Both bounds from the moments of r₁₂: masses 5 and 1 with the repulsion 1/(2r)

In the 3D continuum, two particles around a fixed centre have, in scaled units,
H = p₁²/10 + p₂²/2 − 1/r₁ − 1/r₂ + V, with V = 1/(2r₁₂).
Bound the lowest energy E.

Final and intermediate bounds are rounded outwards (lower ones down, upper ones up), with their terms rounded in the safe direction and Δ down. Gaps come from the printed bounds.

1. The bare state. Without V the ground state is φ = exp(−5r₁ − r₂), at −3, and the next level is 3/8 higher. That alone gives E ≥ −3. Convolving the two clouds gives u = r₁₂ the density −(625u/1728 − 625u²/144)e^(−2u) + (625u/1728 + 125u²/144)e^(−10u), so
⟨1/u⟩ = 205/216, ⟨u⟩ = 3323/2160, ⟨u²⟩ = 3.12, ⟨u³⟩ = 28321/3600, ⟨u⁴⟩ = 23.736, ⟨u⁵⟩ ≈ 83.4148.

2. Lower bounds. For any f(u), write ⟨f⟩φ as fφ plus a part orthogonal to φ. A state's overlap with the first is limited by its ⟨V⟩, and with the second by its excitation energy, through Cauchy–Schwarz. So E ≥ −3 + Δ whenever 0 < Δ < 3/8 and ⟨f⟩²/Δ ≥ ⟨f²/V⟩ + Var f/(3/8 − Δ).
f = 1 is Bazley's choice: ⟨1/V⟩ ≤ 3.0769 allows Δ = 0.3250, so E ≥ −2.675.
f = 1 − 0.06u: f² = 1 − 0.12u + 0.0036u², ⟨f⟩ ≥ 0.90769, ⟨f²/V⟩ ≤ 2.3847 and Var f ≤ 0.002712. As 0.90769²/0.3357 ≥ 2.3847 + 0.002712/(3/8 − 0.3357), E ≥ −2.6643.
f = 1 − 0.07u + 0.003u²: f² = 1 − 0.14u + 0.0109u² − 0.00042u³ + 0.000009u⁴, ⟨f⟩ ≥ 0.90167, ⟨f²/V⟩ ≤ 2.3564 and Var f ≤ 0.002529. As 0.90167²/0.3358 ≥ 2.3564 + 0.002529/(3/8 − 0.3358), E ≥ −2.6642.

3. Upper bounds. The trial state g(u)φ lies ⟨0.6g′² + Vg²⟩/⟨g²⟩ above −3.
g = 1: E ≤ −3 + 0.47454 ≤ −2.5254.
g = 1 + 0.8u: g² = 1 + 1.6u + 0.64u² and g′² = 0.64, so E ≤ −3 + (0.384 + 1.7669)/5.4582 ≤ −2.6059.
g = 1 + 0.2u + 0.16u²: g² = 1 + 0.4u + 0.36u² + 0.064u³ + 0.0256u⁴ and g′² = 0.04 + 0.128u + 0.1024u², so E ≤ −3 + (0.3339 + 1.1520)/3.8496 ≤ −2.6140.

Result: −2.6642 ≤ E ≤ −2.6140. Relative to the trial energy's rise above step 1, 0.386, the gaps are 15.8% (constant f), 13.0% (linear f) and 13.0% (quadratic f). A large basis gives −2.6308 (uncertified), 0.0334 above the lower bound and 0.0168 below the upper.